Three lower bounds compared for a linear rotor in an axial field

(a) A linear rotor has H = L² + V with V = cos θ − cos³θ, in units of its rotational constant. E₀ is its lowest energy. Bound E₀ by a solvable potential, by a factorization and by Temple's inequality.
(b) As in (a), with V = cos θ − 2 cos³θ.

Bounds are rounded outwards (lower ones down, upper ones up), and energy variances are rounded up. Gaps, percentages and ratios of misses come from the rounded numbers as printed.

(a) The ground state has no node, so work among functions of θ alone. Here ∇²ψ = ψ″ + ψ′ cot θ, with weight sin θ. With c = cos θ ∈ [−1, 1], V = c − c³.

Without V, level n is n(n + 1). Since
  V + 2/5 = −c³ + c + 2/5 = (c + 3/5)²(11/10 − c) + (1/10)(c + 1/5)² ≥ 0
min–max gives E₀ ≥ −2/5.

For real W(θ), integrating ‖ψ′ + Wψ‖² by parts gives H = A†A + U, with A = d/dθ + W and U = V + div W − W², where div W = W′ + W cot θ. As A†A ≥ 0, E₀ ≥ inf U, and a number lies under U if the difference can be written with no negative term. With W = (kc² + bc + a) sin θ, U = k²c⁶ + 2bkc⁵ + (2ak + b² − k²)c⁴ + (2ab − 2bk + 4k − 1)c³ + (a² − 2ak − b² + 3b)c² + (−2ab + 2a − 2k + 1)c − a² − b, and inf U is largest near a = −0.241, b = −0.0199 and k = 0.241. For W = (6c²/25 − c/50 − 6/25) sin θ,
  div W = 24c³/25 − 3c²/50 − 24c/25 + 1/50 and W² = −36c⁶/625 + 6c⁵/625 + 431c⁴/2500 − 12c³/625 − 431c²/2500 + 6c/625 + 36/625
  U = 36c⁶/625 − 6c⁵/625 − 431c⁴/2500 − 13c³/625 + 281c²/2500 + 19c/625 − 47/1250
  U + 1/25 = (c + 1)(1 − c)[(c + 1/8)²[(c + 1)(51/625 − 36c/625) + 10819/462000] + (676/144375)(c + 335/832)²] ≥ 0
so E₀ ≥ −1/25 = −0.04.

Let E₁ be the next level in this sector. Without V, level n is n(n + 1). Since
  V + 2/5 = −c³ + c + 2/5 = (c + 3/5)²(11/10 − c) + (1/10)(c + 1/5)² ≥ 0
min–max gives E₁ ≥ 2 − 2/5 = 8/5. If E₁ ≥ ρ, then (H − E₀)(H − ρ) ≥ 0, so a state of mean energy η < ρ and variance σ² gives Temple's bounds η − σ²/(ρ − η) ≤ E₀ ≤ η.

For ψ = 1 − c/4, Hψ = c⁴/4 − c³ − c²/4 + c/2. Averaging over the normalized measure, ⟨cⁿ⁺²⟩/⟨cⁿ⟩ = (n + 1)/(n + 3) and odd moments vanish, so ⟨c²⟩ = 1/3, ⟨c⁴⟩ = 1/5, ⟨c⁶⟩ = 1/7 and ⟨c⁸⟩ = 1/9. Then
  ‖ψ‖² = ⟨c²/16 − c/2 + 1⟩ = 1/48 + 1 = 49/48
  (ψ, Hψ) = ⟨−c⁵/16 + c⁴/2 − 15c³/16 − 3c²/8 + c/2⟩ = 1/10 − 1/8 = −1/40
  ‖Hψ‖² = ⟨c⁸/16 − c⁷/2 + 7c⁶/8 + 3c⁵/4 − 15c⁴/16 − c³/4 + c²/4⟩ = 1/144 + 1/8 − 3/16 + 1/12 = 1/36
so η = (−1/40)/(49/48) = −6/245 and σ² = (1/36)/(49/48) − (6/245)² < 0.0267. Thus E₀ ≥ −6/245 − 0.0267/(8/5 + 6/245) > −0.0410.

So −0.0400 ≤ E₀ ≤ −0.0244, a gap of 4.4% of the zero-point energy (0.357). Numerically (uncertified) E₀ ≈ −0.02822. On the same scale the lower bounds −0.4000, −0.0400 and −0.0410 miss it by 104%, 3.3% and 3.6%, and the upper by 1.1%.

(b) With c = cos θ ∈ [−1, 1], V = c − 2c³.

Without V, level n is n(n + 1). Since
  V + 1 = −2c³ + c + 1 = (1 − c)[2(c + 1/2)² + 1/2] ≥ 0
min–max gives E₀ ≥ −1.

With W = (bc² + ac) sin θ, U = b²c⁶ + 2abc⁵ + (a² − b²)c⁴ + (−2ab + 4b − 2)c³ + (3a − a²)c² + (1 − 2b)c − a, and inf U is largest near a = 0.0232 and b = 0.496. For W = (c²/2 + c/40) sin θ,
  div W = 2c³ + 3c²/40 − c − 1/40 and W² = −c⁶/4 − c⁵/40 + 399c⁴/1600 + c³/40 + c²/1600
  U = c⁶/4 + c⁵/40 − 399c⁴/1600 − c³/40 + 119c²/1600 − 1/40
  U + 1/40 = c²(c − 7/10)²[(1/4)(c + 3/4)² + 113/11200] + (27/11200)c²(c + 7/15)² ≥ 0
so E₀ ≥ −1/40 = −0.025.

Without V, level n is n(n + 1). Since
  V + 1 = −2c³ + c + 1 = (1 − c)[2(c + 1/2)² + 1/2] ≥ 0
min–max gives E₁ ≥ 2 − 1 = 1.

For ψ = 1, Hψ = c − 2c³. Averaging over the normalized measure, ⟨cⁿ⁺²⟩/⟨cⁿ⟩ = (n + 1)/(n + 3) and odd moments vanish, so ⟨c²⟩ = 1/3, ⟨c⁴⟩ = 1/5 and ⟨c⁶⟩ = 1/7. Then
  (ψ, Hψ) = ⟨−2c³ + c⟩ = 0
  ‖Hψ‖² = ⟨4c⁶ − 4c⁴ + c²⟩ = 4/7 − 4/5 + 1/3 = 11/105
so η = 0 and σ² = 11/105. Thus E₀ ≥ −(11/105)/(1) = −11/105 > −0.1048.

So −0.0250 ≤ E₀ ≤ 0.0000, a gap of 2.5% of the zero-point energy (0.986). Numerically (uncertified) E₀ ≈ −0.01439. On the same scale the lower bounds −1.0000, −0.0250 and −0.1048 miss it by 100%, 1.1% and 9.2%, and the upper by 1.5%. Here the factorization comes 0.09041/0.01061 ≈ 8.5 times closer than Temple's inequality.